A lower bound on the ¹P° energy of Ge²⁸⁺, starting from three moments of the distance between electrons

In Ge²⁸⁺, N = 4 electrons move around a fixed nucleus of charge Z = 32. In atomic units their nonrelativistic Hamiltonian is H = Σ h_i + Σ 1/r_ij, with h = −½∇² − Z/r and the second sum over the 6 pairs. We bound E, the lowest energy with total spin S = 0, orbital angular momentum L = 1 and odd parity, in the continuum and not just in a basis set. H conserves those and the z components of S and L, so we fix them all. States and levels of H always mean those of this sector. Working is shown rounded, but the final bounds have been verified in interval arithmetic from the exact integrals. Bounds on E are rounded outwards, and the windows between them come from the printed numbers. Some other working uses unrounded values, so its last digits may not match, and a number printed as zero may only be small.

Shells and pairs
The levels of h are −Z²/2n², which is −512 for the K shell (1s) and −128 for the L shell (2s and 2p). Call everything orthogonal to them external, or X. There h ≥ −Z²/18 = −56.9. The lowest occupation of the shells is K²L², with a one-electron energy of −(5/4)Z² = −1280. Its only ¹P° term comes from the configuration 1s² 2s 2p.

The mean of any function of r₁₂ in a pair state is a combination of the direct and exchange radial integrals F^k and G^k of its k-th Legendre component. For Z = 1 these are:
integral | r₁₂ | 1/r₁₂ | 1/r₁₂²
F⁰(1s,1s) | 35/16 | 5/8 | 2/3
F⁰(1s,2s) | 1007/162 | 17/81 | 0.09007
G⁰(1s,2s) | −896/19683 | 16/729 | 512/10935
F⁰(1s,2p) | 2549/486 | 59/243 | 0.08833
G¹(1s,2p) | −896/2187 | 112/2187 | 256/3645
F⁰(2s,2p) | 2001/256 | 83/512 | 17/420
G¹(2s,2p) | −837/256 | 45/512 | 3/56

They scale as 1/Z, Z and Z². Here are the pair states at Z = 32, with the mean number of pairs that the ¹P° term has in each.
pair | number | integrals | ⟨r₁₂⟩ | ⟨1/r₁₂⟩ | ⟨1/r₁₂²⟩
1s² ¹S | 1 | F⁰ | 0.06836 | 20.00 | 682.7
1s2s ¹S | 1/2 | F⁰ + G⁰ | 0.1928 | 7.418 | 140.2
1s2s ³S | 3/2 | F⁰ − G⁰ | 0.1957 | 6.014 | 44.28
1s2p ¹P° | 1/2 | F⁰ + (1/3)G¹ | 0.1596 | 8.316 | 114.4
1s2p ³P° | 3/2 | F⁰ − (1/3)G¹ | 0.1682 | 7.223 | 66.48
2s2p ¹P° | 1 | F⁰ + (1/3)G¹ | 0.2102 | 6.125 | 59.73

The upper bound
Summed over the pairs, the repulsion is 20.00 + (1/2)·7.418 + (3/2)·6.014 + (1/2)·8.316 + (3/2)·7.223 + 6.125 = 53.8, so the hydrogenic state has the energy −1226.2. With Z − q in place of Z in its orbitals, it has −(5/4)(Z² − q²) + 1.683(Z − q). That is least at q = 0.673, and gives E ≤ −1226.7. Hydrogenic orbitals with the separate charges 31.7 for 1s, 30.7 for 2s and 30.1 for 2p, made orthogonal in order of n, give E ≤ −1227.0.

A first lower bound
Bazley's inequality says that 1/r₁₂ ≥ Π(Π r₁₂ Π)⁻¹Π for any projector Π on pair states. For each pair we may choose Π according to where the other electrons are, since that commutes with everything that acts on the pair. Take Π to project on the KK, KL or LL pair states, whichever makes the number of K electrons 2. The resulting Hamiltonian conserves the occupation of the shells. With two K electrons, each pair within the K and L shells keeps a repulsion of 1/⟨r₁₂⟩. All other pairs keep nothing.

In K²L² the repulsion kept is 14.63 + (1/2)·5.186 + (3/2)·5.111 + (1/2)·6.264 + (3/2)·5.946 + 4.757 = 41.7, which gives an energy of −1238.3. In K²LX, the K and L electrons must have spin 1/2. Of such terms, 1s² 2s ²S keeps the least repulsion, 14.63 + (1/2)·5.186 + (3/2)·5.111 = 24.9. In the same way, each other occupation that occurs in the sector has a floor under its energy.
occupation | one-electron energy ≥ | lowest term | repulsion kept | floor
K²LX | −1208.9 | 1s² 2s ²S | 24.9 | −1184.0
K²X² | −1137.8 | 1s² ¹S | 14.6 | −1123.1
KL³ | −896.0 | – | 0 | −896.0
KL²X | −824.9 | – | 0 | −824.9
KLX² | −753.8 | – | 0 | −753.8
L⁴ | −512.0 | – | 0 | −512.0
L³X | −440.9 | – | 0 | −440.9
L²X² | −369.8 | – | 0 | −369.8
Of the remaining occupations that symmetry doesn't rule out, KX³ has the lowest floor, −682.7.
Every floor is higher, so E ≥ −1238.4.

Spending the spare energy
The other occupations have energy to spare, and we can trade it for more repulsion in the lowest one. Write V = 1/r₁₂, W = Π(Π r₁₂ Π)⁻¹Π and Q = 1 − Π. Bazley's inequality loses Δ = ΠVΠ − W. For any operator Y, expanding (1 − r₁₂Y)†V(1 − r₁₂Y) ≥ 0 gives V ≥ Y + Y† − Y†r₁₂Y. With Y = (1 − τ)W + τVΠ, that is V ≥ ΠVΠ − (1 − τ)²Δ + τ(QVΠ + ΠVQ). The last term takes the pair out of Π, and we remove it by completing a square with any κ > 0:
V ≥ ΠVΠ − (1 − τ)²Δ − τ²σ²/κ − κQ, where σ² = ΠV²Π − (ΠVΠ)².
The best τ is Δκ/(Δκ + σ²), which recovers τΔ. In return, a pair that is outside Π now attracts with strength κ. We use this only where the other electrons' shells are those of K²L² less a pair in Π, with its own κ and τ for KK, KL and LL pairs, and keep Bazley's inequality elsewhere.

For example, 1s2p ³P° has Δ = 7.223 − 1/0.1682 = 1.28 and σ² = 66.48 − 7.223² = 14.3. For small κ a class of pairs recovers about κΔ²/σ². Q can be divided as well. Let a pair with both electrons external pay κ′ in place of κ. If σ′² is the share of σ² that comes from such states, then σ²/κ becomes (σ² − σ′²)/κ + σ′²/κ′. Finding σ′² takes further exact integrals, beyond the three moments. Summed over the pairs:
pairs | Δ | σ² | σ′² | Δ²/σ²
KK | 5.37 | 283 | 196 | 0.10
KL | 5.41 | 98.8 | 36.5 | 0.30
LL | 1.37 | 22.2 | 13.1 | 0.084

Each other occupation pays for every pair whose removal leaves the same shells as removing a pair from K²L². Its spare energy, the height of its floor above −1238.3, has to cover both that payment and the gain in the bound.
occupation | spare energy | payment
K²LX | 54.3 | 2κ_KL + κ_LL
K²X² | 115.2 | κ′_LL
KL³ | 342.3 | 3κ_KK + 3κ_KL
KL²X | 413.4 | κ_KK + 2κ_KL
KLX² | 484.5 | κ′_KL
L⁴ | 726.3 | 6κ_KK
L³X | 797.4 | 3κ_KK
L²X² | 868.5 | κ′_KK

The occupation with the least to spare for each payment is K²LX. A unit of its spare energy buys at first 0.30/2 = 0.15 from KL pairs or 0.084 from LL pairs, if κ′ = κ. It pays nothing for KK pairs, so only the other occupations limit κ_KK. We optimize the prices in several forms, to two digits, and note which occupation has the least left over.
form | κ_KK | κ_KL | κ_LL | κ′_KK | κ′_KL | κ′_LL | least left over | gain
all equal | 16 | 16 | 16 | 16 | 16 | 16 | K²LX | 4.5
only KK pairs | 110 | 0 | 0 | 110 | 0 | 0 | KL³ | 3.6
only KK and KL pairs | 88 | 23 | 0 | 88 | 23 | 0 | K²LX | 6.4
only KK and LL pairs | 110 | 0 | 49 | 110 | 0 | 49 | K²LX | 4.7
κ′ = κ in each class | 93 | 18 | 11 | 93 | 18 | 11 | K²LX | 6.7
all free | 93 | 18 | 9.6 | 860 | 470 | 100 | L²X² | 8.5

The proof
KK pairs: σ²/κ is 86.5/93 + 196/860 = 1.16, so take τ = 0.82 ≈ 5.37/(5.37 + 1.16). The loss is 0.18²·5.37 + 0.82²·1.16 = 0.953.
KL pairs: σ²/κ is 62.3/18 + 36.5/470 = 3.54, so take τ = 0.60 ≈ 5.41/(5.41 + 3.54). The loss is 0.40²·5.41 + 0.60²·3.54 = 2.14.
LL pairs: σ²/κ is 9.08/9.6 + 13.1/100 = 1.08, so take τ = 0.56 ≈ 1.37/(1.37 + 1.08). The loss is 0.44²·1.37 + 0.56²·1.08 = 0.603.
So K²L² keeps a repulsion of 53.8 − 3.6 = 50.2, for an energy of −1229.8. After paying, the lowest other floors are −369.8 − 860 = −1229.8 for L²X², −1184.0 − 2·18 − 9.6 = −1229.6 for K²LX and −896.0 − 3·93 − 3·18 = −1229.0 for KL³.

Result
−1229.9 ≤ E ≤ −1227.0. The window of 2.9 is 5.4% of the hydrogenic state's repulsion, where Bazley's inequality alone left 11.4. For comparison, we try the hydrogenic states of four other terms, each at its best q. Only 1s² 2s² with 1s² 2p² ¹S comes out below our window. It has a repulsion of 1.559Z, so with q = 0.624 its energy is at most −1230.5. That proves that the lowest ¹P° state lies at least 0.6 above the lowest ¹S state.